Diffusion coefficient of a two-lane exclusion process

Each site of an infinite chain is a rung, with no particle (0), one in the upper (U) or lower (L) lane, or both (2). Strings of adjacent sites change at these rates:
U0 ⇌ 0U: 4 both ways
UL ⇌ 02: 1 both ways
20 ⇌ LU: 1 both ways
2L ⇌ L2: 1/4 both ways
L0 ⇌ 0L: 1 both ways
LU ⇌ 02: 1/4 both ways
20 ⇌ UL: 1/4 both ways
2U ⇌ U2: 1/16 both ways
U ⇌ L: 2 forward, 4 back
In equilibrium the sites are independent, and 0, U, L, 2 have probabilities 1/6, 1/3, 1/6, 1/3. Particles are conserved, so there is no gap: if nothing else is conserved, hydrodynamics predicts that a wave of small wave number k relaxes at the rate Dk². Bound the Green–Kubo coefficient D.

Bounds are rounded outwards (lower ones down, upper ones up). Percentages come from the printed bounds, and the one after “at least” is rounded down.

The density is 7/6, and the particle number's variance per site is χ = 17/36. By the Varadhan–Spohn formula, Dχ is the infimum of ΣPc(d + δG)². The sum is over the forward moves, of probability P, rate c and particle displacement d, and δG is the change in any weighted count G of local patterns. G = 0 gives Dχ ≤ (1/18)(4) + (1/18) + (1/18) + (1/18)(1/4) + (1/36) + (1/18)(1/4) + (1/18)(1/4) + (1/9)(1/16) = 59/144, so D ≤ 59/68.

Upper bounds. Let N count a pattern, with * for any site. Scaling one count optimally removes b²/A, where b = ΣPc·d·δG and A = ΣPc·δG². For G = N(2U) − N(U2), the flux Pc splits by (d, δG), apart from (0, 0), as (0, −1): 4/27, (0, 1): 4/27, (1, −2): 11/432, (1, −1): 41/324, (1, 0): 67/324, (1, 1): 4/81, (1, 2): 1/648. The distinct gains from a pattern of up to 2 sites that contains no 0, alone or less its mirror image:
G | b | A | D ≤
N(UL) | 1/96 | 1097/2592 | 0.8672
N(U2) | 1/16 | 439/1296 | 0.8433
N(L2) | −1/96 | 79/288 | 0.8669
N(LU) − N(UL) | −1/48 | 1411/2592 | 0.8660
N(2U) − N(U2) | −1/8 | 47/81 | 0.8107
N(2L) − N(L2) | 1/48 | 355/864 | 0.8655
Together, N(2U) − N(U2), N(LU) − N(UL) and N(2L) − N(L2) have A = [[1504,−664,−876], [−664,1411,747], [−876,747,1065]]/2592 and b = (−1/8, −1/48, 1/48). The weights −A⁻¹b = (0.365, 0.124, 0.162) remove b·A⁻¹b, and give D ≤ 0.7729.

Lower bounds. Take other reversible rates a, of either sign, on the same moves, such that forward minus backward rates in a window equal h(window less its last site) − h(window less its first). Then ΣPa·δG = 0 for every G, and Cauchy–Schwarz gives Dχ ≥ (ΣPad)²/Σ(Pa²/c).
With each rule padded to 2 sites (an odd extra site goes on the right), take a = 3 for U0→0U, 2 for UL→02, 2 for 20→LU, 1 for 2L→L2, 2 for L0→0L, 1 for LU→02, 1 for 20→UL, and otherwise 0. Then h = 3[U] + 2[L] + 3[2], where brackets test a pattern. So Dχ ≥ (11/18)²/(97/72), and D ≥ 0.5870.

Optimizing over all patterns, or all such rates, within a window:
sites | independent choices of a | D ≥ | D ≤ | seconds
2 | 4 | 0.5877 | 0.7729 | 0.01
3 | 10 | 0.6953 | 0.7590 | 0.2
4 | 51 | 0.7410 | 0.7568 | 1
5 | 192 | 0.7481 | – | 3

So 0.7481 ≤ D ≤ 0.7568, a width of 1.1% of the upper bound. The uncorrelated estimate G = 0 is too high by at least 14%. With the same rates at other densities (a on 4 sites, G on 3):
density | bound from G = 0 | D ≥ | D ≤
31/110 | 2.414 | 2.324 | 2.348
13/20 | 1.698 | 1.530 | 1.569
45/28 | 0.3797 | 0.3402 | 0.3431
351/190 | 0.2046 | 0.1964 | 0.1969